Magnetization steps of spins 1 and 3/2 on a centred wheel with 8 spokes

Sites 1…8 have spin s = 3/2; site 9 has spin s = 1. H = Σ J Sᵢ·Sⱼ over 16 bonds:
J = 2 on 1–2, 1–8, 2–3, 3–4, 4–5, 5–6, 6–7, 7–8
J = 1 on 1–9, 2–9, 3–9, 4–9, 5–9, 6–9, 7–9, 8–9
Bound the lowest energy E(S) of each total spin. With M the total Sᶻ, which M are provably the ground state's in H − hM?

Bounds on E(S) are rounded outwards (lower ones down, upper ones up). Gaps, steps and percentages come from the printed numbers.

The polarized state has E(13) = 8×4.5 + 8×1.5 = 48. A magnon Σ uᵢS⁻ᵢ lowers this by ε if εuᵢ = Σⱼ J sⱼ(uᵢ − uⱼ). Here Σⱼ J sⱼ is 7 on {1…8} and 12 on {9}, which leads to ε(ε − 7)²(ε − 13)²(ε² − 14ε + 31)² = 0. The largest ε is 13 (2-fold). With each spin split into 2s spins 1/2, magnons are bosons whose hard cores and SᶻSᶻ repulsion (J > 0) only raise the energy, so E(13 − k) ≥ 48 − 13k, and ε is the saturation field. A mode with this ε has u = 1 on {1,3,5,7} and −6 on {9}, and 0 elsewhere.

For S = 3, split H − 4M into solvable pieces and their symmetry images, whose minima add up to a lower bound. S(A) sums the spins on the sites A, and a ⊗ b → c gives the sizes of two spins and of their sum. M′ is a piece's own M:
  1.5 S₁·S₂ − 1.5M′ is least at 3/2 ⊗ 3/2 → 0: 1.5×(−3.75) − 1.5×0 = −5.625; likewise S₁·S₈, S₂·S₃, S₃·S₄, S₄·S₅, S₅·S₆, S₆·S₇ and S₇·S₈
  0.25 S(1,2,9)² − 0.5M′ is least at spin 0: 0.25×0 − 0.5×0 = 0 [8 images]
Bonds in several pieces get their full J: 1.5 + 0.5 = 2 on 1–2; 2×0.5 = 1 on 1–9 (and bonds equivalent by symmetry). The pieces' fields total 2×1.5 + 2×0.5 = 4 on 1…8; 8×0.5 = 4 on 9. Subtract the squares' s(s+1) terms, 19. The sum is −8×5.625 − 19 = −64, so at M = S, E(S) ≥ −64 + 4S.

A moment bound minimizes ⟨H⟩ requiring only ⟨O†O⟩ ≥ 0 for spin polynomials O of a given degree (at degree 3, scalars and vectors on connected sites), and that S² acts as S(S+1) in the moments used. From degree 2 it also uses two facts about a sector's lowest state: ⟨[H, Sᵢ·Sⱼ×Sₖ]⟩ = 0, and ⟨[O, [H, O]]⟩ ≥ 0 for O = Σ c Sᵢ·Sⱼ. At S = 3 the sizes are 5 (<0.1 s), 64 (<0.1 s) and 324 (0.6 s) moments. Certified bounds on E(S), with the pieces retuned for each S:
S | multiplets | magnons ≥ | pieces ≥ | degree 1 ≥ | degree 2 ≥ | degree 3 ≥ | trial ≤
12 | 8 | 35.000 | 32.750 | 16.999 | 34.543 | 34.999 | 35.000
11 | 36 | 22.000 | 20.000 | 4.999 | 22.082 | 22.638 | 22.705
10 | 119 | 9.000 | 8.000 | −6.001 | 10.623 | 11.248 | 11.351
9 | 314 | −4.000 | −4.000 | −16.001 | 0.172 | 0.824 | 0.950
8 | 692 | −17.000 | −16.000 | −25.001 | −9.264 | −8.620 | −8.483
7 | 1308 | −30.000 | −24.000 | −33.001 | −17.679 | −17.071 | −16.929
6 | 2150 | −43.000 | −32.000 | −40.001 | −25.063 | −24.514 | −24.375
5 | 3095 | −56.000 | −40.000 | −46.001 | −31.404 | −30.938 | −30.804
4 | 3900 | −69.000 | −48.000 | −51.001 | −36.687 | −36.320 | −36.193
3 | 4256 | −82.000 | −52.000 | −55.001 | −40.891 | −40.628 | −40.512
2 | 3905 | −95.000 | −55.000 | −58.001 | −44.025 | −43.830 | −43.742
1 | 2764 | −108.000 | −55.000 | −60.001 | −46.084 | −45.909 | −45.860
0 | 1000 | −121.000 | −55.000 | −61.001 | −47.016 | −46.794 | −46.742

Relative to the spectrum's width, about 48 + 46.742 = 94.742, the worst gaps to the trial energies are 78% for magnons (at S = 0), 12% for pieces (at S = 4), 19% for degree 1 (at S = 12), 0.82% for degree 2 (at S = 8) and 0.15% for degree 3 (at S = 7).

M = S is lowest wherever its trial energy − hS is below the lower bound − hS′ of every other spin S′. That proves these steps below saturation:
  M = 0 between h = 0 and −45.909 + 46.742 = 0.833
  M = 1 between h = −45.86 + 46.794 = 0.934 and −43.83 + 45.86 = 2.03
  M = 2 between h = −43.742 + 45.909 = 2.167 and −40.628 + 43.742 = 3.114
  M = 3 between h = −40.512 + 43.83 = 3.318 and −36.32 + 40.512 = 4.192
  M = 4 between h = −36.193 + 40.628 = 4.435 and −30.938 + 36.193 = 5.255
  M = 5 between h = −30.804 + 36.32 = 5.516 and −24.514 + 30.804 = 6.29
  M = 6 between h = −24.375 + 30.938 = 6.563 and −17.071 + 24.375 = 7.304
  M = 7 between h = −16.929 + 24.514 = 7.585 and −8.62 + 16.929 = 8.309
  M = 8 between h = −8.483 + 17.071 = 8.588 and 0.824 + 8.483 = 9.307
  M = 9 between h = 0.95 + 8.62 = 9.57 and 11.248 − 0.95 = 10.298
  M = 10 between h = 11.351 − 0.824 = 10.527 and 22.638 − 11.351 = 11.287
  M = 11 between h = 22.705 − 11.248 = 11.457 and 35 − 22.705 = 12.295
  M = 12 between h = 35 − 22.638 = 12.362 and 48 − 35 = 13
The widest of these, at 1/13 of the full M, spans 8.4% of the saturation field.